Extending a lower bound as orbitals are added: 4 electrons in 4 orbitals of [H₂Al···H···SiH₃]⁺ with H1 1.95 Å from Al and 1.58 Å from Si

The reacting complex [H₂Al···H···SiH₃]⁺, with H1 1.95 Å from Al and 1.58 Å from Si, in a straight line. Bond lengths in Å: Si–H8 1.46. We keep 4 electrons in 4 localized RHF/cc-pVDZ orbitals, and freeze the other 28. Filled in the mean field: 1 = σ(Al–H1–Si), 2 = σ(Si–H8). Empty: 3 = σ*(Si–H8), 4 = σ*(H1–Si).

Let a_p and b_p remove an up and a down electron from orbital p, and E_pq = a_p†a_q + b_p†b_q. Then H = Σ h_pq E_pq + ½ Σ (pq|rs) (E_pq E_rs − δ_qr E_ps) is defined by these rounded integrals, with h_pq = h_qp and (pq|rs) = (qp|rs) = (rs|pq). Any others are set to zero. That can drop small repulsion integrals, apart from their mean field, which we add to h. With that and the rounding, this H is only a model of the active space. Energies are in millihartree.
h11 = −1867, h22 = −1832, h33 = −1194, h44 = −1239, h12 = −62, h13 = −31, h14 = −24, h23 = 6, h24 = 56, h34 = 84
(11|11) = 564, (11|22) = 249, (11|33) = 271, (11|44) = 404, (22|22) = 592, (22|33) = 498, (22|44) = 318, (33|33) = 467, (33|44) = 321, (44|44) = 395
(12|12) = 5, (13|13) = 13, (14|14) = 82, (23|23) = 116, (24|24) = 21, (34|34) = 24
(11|12) = 9, (11|13) = −19, (11|14) = 92, (11|23) = 40, (11|24) = −29, (11|34) = −42, (22|13) = 30, (22|14) = −37, (22|23) = −81, (22|24) = −4, (22|34) = −2, (33|12) = 2, (33|13) = 23, (33|14) = −34, (33|23) = −70, (33|24) = −7, (44|12) = 7, (44|13) = −4, (44|14) = 16, (44|23) = 41, (44|24) = −4, (44|34) = −11
(12|13) = 5, (12|14) = −6, (12|23) = 11, (12|24) = −7, (12|34) = −7, (13|14) = −18, (13|23) = −4, (13|24) = −6, (13|34) = −7, (14|23) = −7, (14|24) = −3, (14|34) = −11, (23|24) = −2, (23|34) = −8, (24|34) = 19

We have numbered the empty orbitals roughly in order of falling occupation, from a preliminary diagonalization of the whole active space. We begin with orbitals 1 to 3, dropping every term of H that has another, and then bring back orbital 4. H, E₀, the operators and the sums over orbitals always refer to the orbitals kept so far.

E₀ is the lowest energy of this finite-basis H for 4 electrons with total spin 0. ⟨H⟩ is linear in the moments γ_pq = ⟨E_pq⟩ and Γ(pq|rs) = ⟨E_pq E_rs⟩ − δ_qr γ_ps, the spin-free one- and two-electron reduced density matrices (RDMs). As H is real, we can take the state to be real, with γ_pq = γ_qp and Γ(pq|rs) = Γ(rs|pq) = Γ(qp|sr). Minimizing ⟨H⟩ over all values of the moments that meet a chosen set of necessary conditions is a semidefinite program, and gives a lower bound (the variational 2-RDM method, or bootstrap).

Our operators are the excitations E_pq, the triplet excitations M_pq = √6 b_p†a_q, the singlet pairs S_pq = b_q a_p + b_p a_q, the triplet pairs T_pq = √6 a_q a_p, the hole pairs S† and T†, and c_p = √2 a_p and c†. The square roots only clear fractions. Averaging a state over all directions of its spin leaves γ and Γ unchanged, so we always do so, for trial states too. Then γ and Γ determine the averages of our operators' products. Normal ordering gives
⟨M_pq†M_rs⟩ = 3δ_pr γ_qs − Γ(qp|rs) − 2Γ(qs|rp)
⟨S_pq†S_rs⟩ = Γ(pr|qs) + Γ(ps|qr)
⟨T_pq†T_rs⟩ = Γ(pr|qs) − Γ(ps|qr)
For holes, add 2δ_pq w_rs + 2δ_rs w_pq − δ_ps w_rq − δ_rq w_ps to each Γ(pq|rs), where w = δ − γ.

The N-representability conditions that we impose are:
- Sum rules, two for the number of electrons and one for the total spin: Σ γ_pp = 4, Σ_r Γ(pq|rr) = 3γ_pq and Σ_r Γ(pr|rq) = 0.
- Box bounds: 0 ≤ γ_pp ≤ 2, 0 ≤ Γ(pp|qq) ≤ 4, and any other γ is within ±1 and Γ within ±2.
- ⟨A†A⟩ ≥ 0 for each single operator A above.
- The square O†O has ⟨O†O⟩ ≥ 0 for every real combination O of the operators in a chosen basis, so that their moment matrix ⟨A†B⟩ is positive semidefinite. It has a block for each type of operator, and the constant 1 counts as type E. Complete blocks give the P (S, T), Q (S†, T†) and G (E, M) conditions. With only two holes, as at the start, Q alone would already be exact.

This H is small enough to diagonalize, so we do that first. To make a trial state, we take the main kets of the exact lowest state, and optimize and round their amplitudes. This trial state, which we don't normalize, gives an upper bound. In its kets, pq creates the singlet pair a_p†b_q† + a_q†b_p†, and pp creates a_p†b_p†.
ψ = 200|11 22⟩ − 19|11 33⟩ − |12 33⟩
Its energy is U ≈ −5267.003, and its correlation energy, counted from its first ket, is 11.0. The orbitals hold 2.00, 1.98 and 0.02 electrons. By the gap we mean U minus the lower bound, and by a gain or loss a rise or fall of the lower bound. We also solve with complete blocks beforehand, and use that bound and E₀ to judge our progress and decide when to stop.

We start with the operators that act only within orbitals {1} or {2, 3}:
Complete blocks: c, c†
Block E: all but E12, E13, E21 and E31
Block M: M11, M22, M23, M32, M33
Block S: all but S12 and S13
Block S†: all but S12† and S13†
Block T: T23
Block T†: T23†
The bound is then −5611.

At each step we look for single operators or small groups that would rule out the current minimizer, and shortlist them, mainly by cheap estimates that use ψ. We try each candidate by solving again, and keep the one that raises the bound most per operator. Those that we show or work through are picked afterwards: the winner, and a sample that favours large gains and violations. Choices are made before rounding, and ties or very near ties are broken arbitrarily. Gains, losses and computed bounds follow from the rounded gaps, so a very small gain or loss shows as zero. Moments, matrix entries, weights and other diagnostics are each rounded from unrounded values, so they can disagree in the last digits, or show as zero when small. Numbers are computed in floating point unless they are called proved. Proved bounds are rounded outwards, and the windows between them come from the printed numbers, as do percentages. By the minimizer we mean the optimal moments, taken near their analytic centre if they aren't unique.

The dual solution is a certificate: it writes ⟨H⟩ as the bound plus nonnegative terms, such as weighted squares. A term's slack is its value in ψ, so the slacks add up to the gap and show where the bound, or ψ, falls short. In a tight certificate, an operator's square can therefore have a large weight only if the operator nearly annihilates ψ. A certificate's split into squares isn't unique, so squares that we quote in different places can come from different splits.

Step 1. The gap is 344. We try 18 candidates.
Terms with most slack, taking at most one from each block: 84(2 − Γ(11|13)) has 168; 36(2 + Γ(13|22)) has 72.
The off-diagonal moments that lower the minimizer's energy most, relative to ψ, are Γ(13|22) = −2 (0.00 in ψ; coefficient 60 in ⟨H⟩, counting every term with this moment), Γ(11|13) = 2 (0.00 in ψ; coefficient −38 in ⟨H⟩), Γ(12|32) = −2 (0.00 in ψ; coefficient 22 in ⟨H⟩) and Γ(12|23) = −1.94 (0.00 in ψ; coefficient 22 in ⟨H⟩).
As a check, we then solve for each operator not yet in block E, with these gains: E12 → 145; E13 → 264; E21 → 158; E31 → 239.
And for each not yet in block M: M12 → 157; M13 → 264; M21 → 152; M31 → 242.
And for each not yet in block S: S12 → 100; S13 → 251.
And for each not yet in block S†: S12† → 132; S13† → 288.
The best of these is also the best of our candidates. We keep S13†, which puts a singlet pair into σ(Al–H1–Si) and σ*(Si–H8). Since S13† puts an electron into the nearly full σ(Al–H1–Si), it nearly annihilates ψ, and its square averages to about 0 there. The new certificate has S13† in the square of S13† − 0.16 S11† − 0.05 S33† + 0.03 S22† + …, with weight 191, and its cross terms with S13† supply all of the coefficient 22 of Γ(12|32) in ⟨H⟩.

Step 2. The gap is 55.7. We try 11 candidates, and show 8.
Terms with most slack: 18(2 − Γ(12|22)) has 36; 8.0(2 − Γ(13|23)) has 16.
(a) The minimizer has Γ(13|23) = 2 (0.01 in ψ; coefficient −8 in ⟨H⟩), Γ(11|22) = 3.95, Γ(12|21) = −1.98 and Γ(33|33) = 0.02. For O = S33 − 0.8 S12,
⟨O†O⟩ = 2Γ(33|33) + 0.64[Γ(11|22) + Γ(12|21)] − 3.2Γ(13|23) = 0.04 + 1.26 − 6.40 = −5.10, against 1.3 in ψ.
Adding S12 would constrain Γ(12|22) and Γ(13|23), whose box-bound terms have slack 36 + 16 = 52. It gains 37.7.
(b) The minimizer has Γ(11|12) = −2.00 (0.00 in ψ; coefficient 18 in ⟨H⟩). For A = S11† and B = S12†,
⟨A†A⟩ = 4 − 4γ11 + 2Γ(11|11) = 0.00
⟨A†B⟩ = −2γ12 + 2Γ(11|12) = −4.00, ⟨B†B⟩ = 2 − γ11 − γ22 + Γ(11|22) + Γ(12|21) = 0.00
So O = A + B has ⟨O†O⟩ = −8.0, against less than 0.01 in ψ.
Adding S12† would constrain Γ(12|22) and Γ(13|23), whose box-bound terms have slack 36 + 16 = 52. It gains 55.6.
Gains from other candidates: E12 → 39.6; M12 → 36.0; M13 → 19.4; M21 → 39.5; M31 → 18.7; S13 → 3.6.
We keep S12†, which puts a singlet pair into σ(Al–H1–Si) and σ(Si–H8). Since S12† puts an electron into the nearly full σ(Al–H1–Si), it nearly annihilates ψ, and its square averages to only 0.0001 there. The new certificate has S12† in the square of S12† + 0.05 S13† + 0.04 S11† − 0.003 S33† + …, with weight 651, and its cross terms with S12† supply all of the coefficient −8 of Γ(13|23) in ⟨H⟩.

With 2 operators added, the gap is 0.096. We stop here, and accept this gap against the 0.096 that complete blocks would leave. We try removing each operator in turn, and drop 23 that add little. We keep these, with a gap of 0.096:
Complete blocks: S†

The sum-of-squares certificate for the conditions that we chose, rounded to rational numbers and verified in exact arithmetic, proves E₀ ≥ −5267.099.

With the trial state, we have proved −5267.099 ≤ E₀ ≤ −5267.003, a window of 0.096, or 0.87% of ψ's correlation energy. Our earlier diagonalization gave E₀ ≈ −5267.0989, so the lower bound is off by 0.0001 and the upper by 0.0959.

Now bring back orbital 4, σ*(H1–Si). That can lower E₀, so the last lower bound need not hold.

As before, we first diagonalize H, solve with complete blocks, and make a trial state:
ψ = 500|11 22⟩ − 47|11 33⟩ − 32|22 44⟩ + 7|22 34⟩ − 6|11 44⟩ − 4|14 22⟩ − 3|12 33⟩ − 3|12 34⟩ − 3|12 44⟩ − 3|22 33⟩ + 3|33 44⟩
Its energy is U ≈ −5273.268, and its correlation energy, counted from its first ket, is 17.3. The orbitals hold 1.99, 1.98, 0.02 and 0.01 electrons.

With the basis that we have, the bound is −7894.

No operator in the basis acts on the new orbital yet. So for as long as box bounds account for over 30% of the gap, we try whole classes of operators that do, and keep the class that gains most per operator if it closes at least a fifth of the gap. The gap is 2621.
Off the diagonal, the energy is lowered most by Γ(11|14) = −2 (−0.02 in ψ; coefficient 184 in ⟨H⟩), Γ(23|33) = 1.27 (0.00 in ψ; coefficient −140 in ⟨H⟩), Γ(11|34) = 2 (0.00 in ψ; coefficient −84 in ⟨H⟩) and γ34 = −1 (0.00 in ψ; coefficient 168 in ⟨H⟩).
add | gain
E14, E24, E34 | 176
E14, E24, E34, E41, E42, E43, E44 | 828
E41, E42, E43 | 20
M14, M24, M34 | 288
M14, M24, M34, M41, M42, M43, M44 | 1090
M41, M42, M43 | 239
S14, S24, S34, S44 | 537
S14†, S24†, S34†, S44† | 2201
T14, T24, T34 | 19
T14†, T24†, T34† | 93
We keep S14†, S24†, S34† and S44†.

The gap is 420.
Off the diagonal, the energy is lowered most by Γ(11|34) = 1.97 (0.00 in ψ; coefficient −84 in ⟨H⟩), Γ(11|23) = −1.82 (0.00 in ψ; coefficient 80 in ⟨H⟩) and Γ(14|22) = 1.74 (−0.03 in ψ; coefficient −74 in ⟨H⟩).
add | gain
E14, E24, E34 | 109
E14, E24, E34, E41, E42, E43, E44 | 165
E41, E42, E43 | 79
M14, M24, M34 | 95
M14, M24, M34, M41, M42, M43, M44 | 153
M41, M42, M43 | 30
S14, S24, S34, S44 | 45
T14, T24, T34 | 110
T14†, T24†, T34† | 92
We keep T14, T24 and T34.

The gap is 310.
Slack in each block or other part of the certificate, leaving out any that rounds to zero: box bounds 212, single operators 2, S† 96.
Terms with most slack: 48(2 − Γ(11|24)) has 96; 33(2 + Γ(22|34)) has 66.
Off the diagonal, the energy is lowered most by Γ(11|34) = 1.98 (0.00 in ψ; coefficient −84 in ⟨H⟩), Γ(14|22) = 1.70 (−0.03 in ψ; coefficient −74 in ⟨H⟩) and Γ(11|24) = 2 (0.00 in ψ; coefficient −58 in ⟨H⟩).
add | gain
E14, E24, E34 | 13
E14, E24, E34, E41, E42, E43, E44 | 83
E41, E42, E43 | 0
M14, M24, M34 | 16
M14, M24, M34, M41, M42, M43, M44 | 88
M41, M42, M43 | 0
S14, S24, S34, S44 | 49
T14†, T24†, T34† | 0
We keep M14, M24, M34, M41, M42, M43 and M44.

We try the classes once more, but the one that gains most per operator would close less than a fifth of the gap, so we leave it out.

Step 1. The gap is 222.0. We try 22 candidates, and show 13.
Terms with most slack: 47(2 + Γ(13|41)) has 94; 46(2 − Γ(23|34)) has 91.
(a) The minimizer has Γ(13|42) = −2.00 (0.00 in ψ; coefficient −12 in ⟨H⟩), γ11 = 1.97, γ33 = 0.02, Γ(11|22) = 3.90, Γ(12|21) = −1.95, Γ(12|43) = 2, Γ(33|44) = 0.02 and Γ(34|43) = −0.01. For O = M21 − M43,
⟨O†O⟩ = [3γ11 − 2Γ(11|22) − Γ(12|21)] + [3γ33 − 2Γ(33|44) − Γ(34|43)] + 2[Γ(12|43) + 2Γ(13|42)] = 0.06 + 0.03 − 4.00 = −3.91, against 0.11 in ψ.
Adding M21 would constrain Γ(11|24) and Γ(12|43), whose box-bound terms have slack 5 + 4 = 9. It gains 41.8.
(b) The minimizer has Γ(13|41) = −2 (0.00 in ψ; coefficient −36 in ⟨H⟩), Γ(11|11) = 1.97 and Γ(11|34) = 2. For O = M11 − M43,
⟨O†O⟩ = [3γ11 − 3Γ(11|11)] + [3γ33 − 2Γ(33|44) − Γ(34|43)] + 2[Γ(11|34) + 2Γ(13|41)] = 0.00 + 0.03 − 4.00 = −3.97, against 0.05 in ψ.
Adding M11 would constrain Γ(13|41), Γ(11|24) and Γ(11|34), whose box-bound terms have slack 94 + 5 + 2 = 101. It gains 187.6.
(c) The minimizer has Γ(13|41) = −2 (0.00 in ψ; coefficient −36 in ⟨H⟩) and Γ(11|34) = 2 (0.00 in ψ; coefficient −84 in ⟨H⟩). For A = T13† and B = T14†,
⟨A†A⟩ = 6 − 3γ11 − 3γ33 + Γ(11|33) − Γ(13|31) = 0.05
⟨A†B⟩ = −3γ34 + Γ(11|34) − Γ(13|41) = 3.99, ⟨B†B⟩ = 6 − 3γ11 − 3γ44 + Γ(11|44) − Γ(14|41) = 0
So O = A − B has ⟨O†O⟩ = −7.9, against 0.02 in ψ.
Adding T13† and T14† would constrain Γ(13|41) and Γ(11|34), whose box-bound terms have slack 94 + 2 = 96. They gain 95.7.
Gains from other candidates: E13 and E14 → 94.6; E13, E14 and E43 → 106.6; M12 → 106.6; M22 → 108.3; M23 → 192.0; M31 → 13.5; T13 → 107.0; T23 → 195.7; T12†, T13† and T14† → 191.7; T12† and T14† → 95.8.
We keep T23, which takes a triplet pair from σ(Si–H8) and σ*(Si–H8).

Step 2. The gap is 26.32. We try 22 candidates, and show 11.
Terms with most slack: 6.0(2 − Γ(13|34)) has 12; the square of S22† − 0.96 S24† + 0.54 S11† − 0.43 S14† + … with weight 51 has 4.1; 2.0(2 − Γ(14|23)) has 4.0.
(a) The minimizer has Γ(13|34) = 2 (0.00 in ψ; coefficient −14 in ⟨H⟩), Γ(14|33) = −1.99 (0.00 in ψ; coefficient −68 in ⟨H⟩), Γ(11|33) = 0.01, Γ(13|31) = 0.00, Γ(33|44) = 0.02 and Γ(34|43) = −0.01. For O = T13 − T34,
⟨O†O⟩ = [Γ(11|33) − Γ(13|31)] + [Γ(33|44) − Γ(34|43)] − 2[Γ(13|34) − Γ(14|33)] = 0.01 + 0.03 − 7.98 = −7.94, against 0.05 in ψ.
Adding T13 would constrain Γ(13|34), whose box-bound term has slack 12.0. It gains 11.95.
(b) The minimizer has γ33 = 0.02. For O = M13 − M43,
⟨O†O⟩ = [3γ33 − 2Γ(11|33) − Γ(13|31)] + [3γ33 − 2Γ(33|44) − Γ(34|43)] + 2[Γ(13|34) + 2Γ(14|33)] = 0.04 + 0.03 − 3.96 = −3.89, against 0.05 in ψ.
Adding M13 would constrain Γ(13|34) and Γ(14|23), whose box-bound terms have slack 12.0 + 4.0 = 16.0. It gains 16.19.
Gains from other candidates: E13 and E43 → 11.95; E14 and E32 → 3.50; E23 and E41 → 3.61; M12 → 8.06; M22 → 12.87; M33 → 12.40; T12 → 13.89; T12† and T24† → 11.90; T13† and T34† → 9.80.
We keep M13, which moves an electron from σ*(Si–H8) to σ(Al–H1–Si) and flips its spin.

Step 3. The gap is 10.13. We try 22 candidates.
Slack by part: single operators 0.2, M 3.7, S† 5.5, T 0.7.
Terms with most slack: the square of S24† − 0.9 S22† − 0.46 S11† + 0.38 S12† + … with weight 58 has 3.6; the square of M34 − 0.96 M43 − 0.59 M24 + 0.22 M13 + … with weight 18 has 1.7.
Off the diagonal, the energy is lowered most by Γ(23|23) = −0.26 (−0.19 in ψ; coefficient 116 in ⟨H⟩), Γ(11|23) = −0.09 (0.00 in ψ; coefficient 80 in ⟨H⟩) and Γ(23|33) = 0.05 (0.00 in ψ; coefficient −140 in ⟨H⟩).
As a check, we then solve for each operator not yet in block M, with these gains: M11 → 0.16; M12 → 0.57; M21 → 0.14; M22 → 1.65; M23 → 4.12; M31 → 0.78; M32 → 0.61; M33 → 1.54.
And for each not yet in block T: T12 → 0.61; T13 → 0.10.
The best of these is also the best of our candidates. We keep M23, which moves an electron from σ*(Si–H8) to σ(Si–H8) and flips its spin.

If a square averages to −v at the minimizer, forcing it up to zero should raise the bound by about kv²/2, where k is its stiffness. A new operator often gains more than that, since it allows other squares too. One extra solve gives the stiffness of every square: 1/k = gᵀ(∇²Φ)⁻¹g, where g is the gradient of that average with respect to the independent moments, and Φ = −μ Σ log det is the interior-point solver's barrier, summed over the blocks and scalar inequalities, at the central path's point with μ = gap/200. These estimates can be a poor guide, so we leave them out at steps where box bounds account for much of the gap, and out of a step's table, or its set of worked examples, if that has an estimate far above the gap.

Step 4. The gap is 6.01. We try 22 candidates, and show 10.
Off the diagonal, the energy is lowered most by Γ(22|23) = 0.030 (0.000 in ψ; coefficient −162 in ⟨H⟩), Γ(14|14) = −0.18 (−0.13 in ψ; coefficient 82 in ⟨H⟩) and Γ(23|23) = −0.22 (−0.19 in ψ; coefficient 116 in ⟨H⟩).
add | lowest eigenvector of the enlarged matrix | eigenvalue −v | eigenvector's square in ψ | k | kv²/2 | gain
E14, E23, E32 | 0.7 E14 − 0.7 E23 − 0.2 E32 | −0.050 | 0.020 | 110 | 0.14 | 0.26
E24, E34 | 0.9 E24 + 0.5 E34 | −0.0081 | 0.0024 | 6100 | 0.20 | 0.16
M11 | 0.7 M11 + 0.4 M13 + 0.3 M23 − 0.3 M44 + … | −0.0060 | 0.010 | 2200 | 0.04 | 0.12
M21 | 0.8 M34 + 0.4 M21 + 0.3 M44 − 0.2 M43 + … | −0.0089 | 0.034 | 310 | 0.01 | 0.06
M22 | 0.7 M22 − 0.5 M14 − 0.3 M44 + 0.3 M23 + … | −0.023 | 0.0073 | 560 | 0.15 | 0.29
M32 | 0.8 M23 − 0.5 M44 − 0.3 M13 − 0.1 M32 + … | −0.034 | 0.0080 | 2200 | 1.3 | 1.34
M33 | 0.7 M33 + 0.5 M14 + 0.5 M44 − 0.1 M13 + … | −0.025 | 0.0018 | 810 | 0.25 | 0.45
S22, S23, S33 | 0.8 S33 − 0.6 S23 + 0.1 S22 | −0.038 | 0.0025 | 1100 | 0.79 | 1.88
S22, S33 | S33 + 0.1 S22 | −0.021 | 0.0016 | 1600 | 0.35 | 0.68
T13 | 0.6 T34 − 0.5 T13 − 0.5 T24 + 0.2 T23 + … | −0.025 | 0.022 | 95 | 0.03 | 0.14
We keep M32, which moves an electron from σ(Si–H8) to σ*(Si–H8) and flips its spin. To see why M23 and M32 go together, note that M23|11 33⟩ = −M32|11 22⟩. These kets have amplitudes −47 and 500 in ψ, so they cancel in M23 − 0.094 M32. Its square averages to 0.00045 in ψ, against 0.053 for M23 alone. The new certificate has M32 in the square of M23 − 0.46 M44 − 0.1 M32 + 0.09 M14 + …, with weight 67, and its cross terms with M32 supply 41 of the coefficient 116 of Γ(23|23) in ⟨H⟩.

Step 5. The gap is 4.67. We try 22 candidates, and show 8.
Terms with most slack: the square of S12† + 0.77 S13† − 0.49 S11† − 0.47 S14† + … with weight 72 has 1.3; the square of M34 − 0.34 M43 − 0.28 M24 + 0.17 M13 + … with weight 32 has 1.2.
add | eigenvector | −v | in ψ | k | kv²/2 | gain
M11, M22, M33 | 0.5 M33 − 0.5 M22 − 0.4 M11 + 0.4 M44 + … | −0.041 | 0.0013 | 810 | 0.68 | 0.88
M22 | 0.8 M22 − 0.5 M14 − 0.3 M44 + 0.2 M13 + … | −0.015 | 0.0038 | 1400 | 0.16 | 0.40
M31 | 0.6 M23 + 0.5 M24 − 0.5 M13 + 0.07 M31 + … | −0.027 | 0.028 | 1600 | 0.58 | 0.99
M33 | 0.7 M33 + 0.5 M44 + 0.4 M14 − 0.2 M13 + … | −0.024 | 0.0018 | 1500 | 0.43 | 0.81
S13, S23 | 0.8 S23 − 0.6 S13 | −0.0066 | 0.0054 | 9200 | 0.20 | 0.41
T12, T13 | 0.7 T34 + 0.6 T23 − 0.4 T13 − 0.1 T14 + … | −0.022 | 0.021 | 840 | 0.20 | 0.55
T13 | 0.8 T23 − 0.5 T13 + 0.4 T34 − 0.09 T14 + … | −0.012 | 0.0089 | 1400 | 0.10 | 0.32
T14†, T24† | 0.9 T14† + 0.4 T24† | −0.0085 | 0.0071 | 2500 | 0.09 | 0.19
We keep M31, which moves an electron from σ(Al–H1–Si) to σ*(Si–H8) and flips its spin.

Step 6. The gap is 3.68. We try 22 candidates, and show 10.
Slack by part: single operators 0.05, M 2.08, S† 1.45, T 0.10.
(a) The minimizer has Γ(14|32) = 0.019 (−0.002 in ψ; coefficient −14 in ⟨H⟩) and Γ(33|44) = 0.020 (0.001 in ψ). For A = M34 and B = M21,
⟨A†A⟩ = 3γ44 − 2Γ(33|44) − Γ(34|43) = 0.004
⟨A†B⟩ = −Γ(12|34) − 2Γ(14|32) = −0.029, ⟨B†B⟩ = 3γ11 − 2Γ(11|22) − Γ(12|21) = 0.043
So O = A + 0.5B has ⟨O†O⟩ = −0.014, against 0.039 in ψ.
Adding M21 would give the enlarged matrix the lowest eigenvalue −0.017, whose eigenvector's square has stiffness 510, which suggests a gain of 0.07. It gains 0.17.
(b) The minimizer has Γ(13|34) = 0.038 (0.00 in ψ; coefficient −14 in ⟨H⟩), Γ(14|33) = −0.022 (0.000 in ψ; coefficient −68 in ⟨H⟩), Γ(11|33) = 0.03, Γ(13|31) = −0.02, Γ(33|44) = 0.020 and Γ(34|43) = 0.009. For O = T34 − 0.7 T13,
⟨O†O⟩ = [Γ(33|44) − Γ(34|43)] + 0.49[Γ(11|33) − Γ(13|31)] − 1.4[Γ(13|34) − Γ(14|33)] = 0.011 + 0.025 − 0.084 = −0.048, against 0.026 in ψ.
Adding T13 would give eigenvalue −0.037 and stiffness 240, so we expect 0.16. It gains 0.17.
(c) The minimizer has γ11 = 1.98, γ33 = 0.022, γ44 = 0.018, Γ(11|44) = 0.001, Γ(14|14) = −0.168, Γ(14|41) = 0.000 and Γ(33|33) = 0.011. For O = M14 + 0.8 M33 − 0.1 M41,
⟨O†O⟩ = [3γ44 − 2Γ(11|44) − Γ(14|41)] + 0.64[3γ33 − 3Γ(33|33)] + 0.01[3γ11 − 2Γ(11|44) − Γ(14|41)] − 1.44[2Γ(13|34) + Γ(14|33)] + 0.6Γ(14|14) = 0.052 + 0.021 + 0.059 − 0.078 − 0.101 = −0.047, against 0.010 in ψ.
Adding M33 would give eigenvalue −0.038 and stiffness 840, so we expect 0.61. It gains 0.51.
Gains from other candidates: E14, E23 and E32 → 0.14; E21 and E24 → 0.17; M11 → 0.21; S11 and S44 → 0.12; S14 and S24 → 0.12; S22 and S33 → 0.17; S22, S33 and S44 → 0.44.
We keep M33, which flips the spin in σ*(Si–H8).

Step 7. The gap is 3.17. We try 22 candidates, and show 7.
Terms with most slack: the square of M34 + 0.19 M14 + 0.18 M44 − 0.11 M43 + … with weight 43 has 1.3; the square of S11† + 0.81 S22† − 0.3 S12† − 0.2 S13† + … with weight 59 has 0.36.
Off the diagonal, the energy is lowered most by Γ(14|14) = −0.160 (−0.127 in ψ; coefficient 82 in ⟨H⟩), Γ(14|23) = 0.17 (0.01 in ψ; coefficient −14 in ⟨H⟩), γ13 = 0.018 (0.000 in ψ; coefficient −62 in ⟨H⟩) and Γ(22|23) = 0.007 (0.000 in ψ; coefficient −162 in ⟨H⟩).
add | eigenvector | −v | in ψ | k | kv²/2 | gain
E14, E23, E32, E41 | 0.7 E23 − 0.7 E14 + 0.1 E32 − 0.1 E41 | −0.041 | 0.014 | 160 | 0.13 | 0.17
E23, E32, E41 | E23 + 0.1 E32 − 0.08 E41 | −0.012 | 0.012 | 1500 | 0.11 | 0.16
M12 | 0.7 M44 + 0.5 M33 + 0.3 M12 − 0.3 M13 + … | −0.0018 | 0.0048 | 17000 | 0.03 | 0.03
M12, M21, M22 | 0.5 M21 + 0.5 M12 − 0.5 M22 + 0.3 M24 + … | −0.013 | 0.018 | 1500 | 0.13 | 0.40
S11, S22, S33, S44 | 0.7 S44 + 0.7 S33 + 0.09 S22 + 0.07 S11 | −0.027 | 0.0027 | 1800 | 0.66 | 0.57
S11, S23, S44 | 0.9 S44 + 0.5 S23 + 0.07 S11 | −0.011 | 0.0016 | 3900 | 0.24 | 0.16
T13 | 0.9 T23 − 0.3 T13 + 0.1 T14 + 0.09 T34 + … | −0.0044 | 0.0049 | 3500 | 0.03 | 0.10
We keep S11, S22, S33 and S44. Note that S44|22 44⟩ = S11|11 22⟩. These kets have amplitudes −32 and 500 in ψ, so they cancel in S44 + 0.064 S11. Its square averages to 0.00085 in ψ, against 0.017 for S44 alone. The new certificate has S11 in the square of S33 + 0.68 S44 + 0.11 S22 + 0.06 S11, with weight 39, and its cross terms with S11 supply 9.0 of the coefficient 13 of Γ(13|13) in ⟨H⟩.

Step 8. The gap is 2.601. We try 22 candidates, and show 7.
Slack by part: single operators 0.01, M 1.43, S 0.05, S† 0.99, T 0.12.
add | eigenvector | −v | in ψ | k | kv²/2 | gain
E14, E32 | E14 − 0.1 E32 | −0.019 | 0.038 | 810 | 0.15 | 0.171
E23, E32, E41 | E23 − 0.1 E41 + 0.09 E32 | −0.031 | 0.028 | 750 | 0.36 | 0.639
M21 | 0.6 M24 − 0.5 M34 + 0.4 M21 − 0.3 M43 + … | −0.0039 | 0.024 | 880 | 0.007 | 0.037
S12 | 0.7 S44 + 0.7 S33 + 0.08 S22 − 0.05 S12 + … | −0.0045 | 0.0023 | 15000 | 0.15 | 0.193
S34 | 0.7 S44 + 0.6 S33 − 0.4 S34 + 0.07 S22 + … | −0.0027 | 0.00082 | 55000 | 0.20 | 0.190
T13 | 0.9 T23 − 0.3 T13 + 0.3 T24 + 0.08 T14 + … | −0.0028 | 0.0036 | 5100 | 0.020 | 0.114
T14†, T24† | T14† + 0.3 T24† | −0.0022 | 0.0044 | 9300 | 0.023 | 0.069
We keep E23, E32 and E41. The new certificate has E41 in the square of E23 + 0.1 E32 − 0.03 E41, with weight 99, and its cross terms with E41 supply −5.4 of the coefficient −14 of Γ(14|23) in ⟨H⟩.

Step 9. The gap is 1.962. We try 31 candidates, and show 8.
Off the diagonal, the energy is lowered most by Γ(22|23) = 0.007 (0.000 in ψ; coefficient −162 in ⟨H⟩), Γ(14|14) = −0.140 (−0.127 in ψ; coefficient 82 in ⟨H⟩), γ13 = 0.016 (0.000 in ψ; coefficient −62 in ⟨H⟩) and Γ(23|23) = −0.194 (−0.186 in ψ; coefficient 116 in ⟨H⟩).
add | eigenvector | −v | in ψ | k | kv²/2 | gain
E31 | E23 + 0.1 E32 − 0.03 E41 − 0.023 E31 | −0.0010 | 0.0015 | 280000 | 0.14 | 0.114
M11 | 0.6 M34 + 0.6 M11 − 0.3 M23 + 0.3 M43 + … | −0.00076 | 0.012 | 14000 | 0.004 | 0.033
M12 | 0.6 M12 − 0.5 M43 − 0.4 M34 + 0.3 M44 + … | −0.0095 | 0.022 | 480 | 0.022 | 0.103
M22 | 0.7 M22 − 0.5 M34 + 0.3 M23 − 0.3 M43 + … | −0.0012 | 0.0091 | 8400 | 0.006 | 0.033
S12 | 0.7 S33 + 0.7 S44 + 0.09 S22 − 0.06 S12 + … | −0.0063 | 0.0041 | 9900 | 0.20 | 0.268
S13 | 0.8 S44 + 0.6 S33 + 0.2 S13 + 0.08 S22 + … | −0.00050 | 0.0021 | 47000 | 0.006 | 0.018
S23 | 0.7 S23 + 0.7 S44 + 0.05 S11 + … | −0.013 | 0.0007 | 4200 | 0.35 | 0.203
T13 | 0.6 T24 + 0.6 T23 − 0.5 T13 − 0.07 T14 + … | −0.014 | 0.015 | 340 | 0.033 | 0.335
We keep T13, which takes a triplet pair from σ(Al–H1–Si) and σ*(Si–H8).

With 28 operators added, the gap is 1.627. We stop here to keep the program small. We try removing each operator in turn, but drop none.

The sum-of-squares certificate for the conditions that we chose, rounded to rational numbers and verified in exact arithmetic, proves E₀ ≥ −5274.896. These are some of its main squares:
weight | operator | slack
127 | E23 + 0.1 E32 + … | 0.10
121 | S11† + 0.07 S44† − 0.04 S13† − 0.04 S34† + … | 0.04
98 | S22† + 0.1 S33† + 0.03 S13† + … | 0.09
86 | M14 − 0.22 M13 + 0.1 M33 + 0.09 M34 + … | 0.07
63 | M23 − 0.33 M44 + 0.27 M33 − 0.1 M32 + … | 0.08
Note that E23|11 33⟩ = E32|11 22⟩. These kets have amplitudes −47 and 500 in ψ, so they cancel in E23 + 0.094 E32. Its square averages to 0.00015 in ψ, against 0.018 for E23 alone.

With the trial state, we have proved −5274.896 ≤ E₀ ≤ −5273.268, a window of 1.628, or 9.4% of ψ's correlation energy. Our earlier diagonalization gave E₀ ≈ −5273.323, so the lower bound is off by 1.573 and the upper by 0.055.

Here is a summary, with the gaps that complete blocks would leave, alone and with the T1 and T2 conditions (⟨O†O + OO†⟩ ≥ 0 for every cubic O):
orbitals | operators kept | gap | with P, Q and G | with T1 and T2 too
3 | 6 | 0.096 | 0.096 | 0.096
4 | 34 | 1.627 | 0.405 | 0.054